Is there a bond in the 5gδ state of OH⁸⁺?

An electron in ℝ³ has H = −½Δ − 8/r_A − 1/r_B in atomic units, with A and B fixed R apart. In ξ = (r_A+r_B)/R and η = (r_B−r_A)/R, the level that becomes 5g in the united atom, 5gδ, has axial angular momentum m = 2, no node in ξ and 2 nodes in η. With its energy E(R), does W = E + 8/R have a well, or dip under its limit at infinite R?

Bounds are rounded outwards (lower ones down, upper ones up), with distances after "good to" rounded up. The percentage and the limit on t come from the printed numbers, and are rounded down.

3dδ, 4fδ and 5gδ never cross, so at large R they end at −32/9 (n = 3 on A), −2 (n = 4 on A) and −32/25 (n = 5 on A), 5gδ with parabolic numbers n₁ = 0, n₂ = 2. There W ≈ −32/25 + 7/R − 15/(8R²) (uncertified), which repels at long range through the charges 1 and 7 of the fragments.

With E = −2p²/R², 2r_Ar_B(H−E) is the sum of X = −∂(ξ²−1)∂ + 4/(ξ²−1) + p²(ξ²−1) − 9Rξ on ξ > 1 and Y = −∂(1−η²)∂ + 4/(1−η²) + p²(1−η²) − 7Rη on |η| < 1. X's lowest eigenvalue α and Y's third β grow with p and cancel at the level, so 5gδ lies above a trial energy exactly when α + β > 0 there. On Laguerre and Legendre series, X and Y are diagonal plus a sum of squares. Dropping the squares beyond a cut gives exact floors under α and β, and zeroing the coefficients beyond it gives ceilings. At R = 50, cuts at N Laguerre and L Legendre terms give:
N | L | W ≥ | W ≤ | above −32/25?
2 | 18 | −2.512 | −0.938 | undecided
2 | 20 | −1.899 | −1.025 | undecided
2 | 23 | −1.309 | −1.106 | undecided
2 | 26 | −1.169 | −1.135 | yes
2 | 29 | −1.143 | −1.140 | yes
2 | 32 | −1.141 | −1.140 | yes

By the virial theorem the product RE falls as R grows, with slope −⟨−½Δ⟩. So a floor under E at R keeps W ≥ −32/25 inwards as far as (RE + 8)/(−32/25). From R = 50:
E(50) ≥ −1.31, so RW ≥ 50×(−1.31) + 8 = −57.5, good to 45.
E(45) ≥ −1.31, so RW ≥ 45×(−1.31) + 8 = −50.95, good to 39.9.
E(39.9) ≥ −1.31, so RW ≥ 39.9×(−1.31) + 8 = −44.269, good to 34.6.
E(34.6) ≥ −1.32, so RW ≥ 34.6×(−1.32) + 8 = −37.672, good to 29.5.
E(29.5) ≥ −1.32, so RW ≥ 29.5×(−1.32) + 8 = −30.94, good to 24.2.
E(24.2) ≥ −1.33, so RW ≥ 24.2×(−1.33) + 8 = −24.186, good to 18.9.
E(18.9) ≥ −1.34, so RW ≥ 18.9×(−1.34) + 8 = −17.326, good to 13.6.
E(13.6) ≥ −1.37, so RW ≥ 13.6×(−1.37) + 8 = −10.632, good to 8.4.
E(8.4) ≥ −1.43, so RW ≥ 8.4×(−1.43) + 8 = −4.012, good to 3.2.
E(3.2) ≥ −1.61, so RW ≥ 3.2×(−1.61) + 8 = 2.848, which isn't negative.
These 10 steps (80 ms) prove W ≥ −32/25 for all R ≤ 50. They exclude neither a well above −32/25 nor one beyond 50. The 7/R alone would allow steps of 7/(32/25) ≈ 5.47; the first is 5, and the shortest but the last 5.

At R = 50, E ≤ −1.3007 lies at least 0.0207 under −32/25, which is at least 12.9% of the repulsion 8/50. Multiplying both charges by t and dividing R by t multiplies E by t² and the repulsion by t³, so 5gδ would dip under its limit for t < 0.129.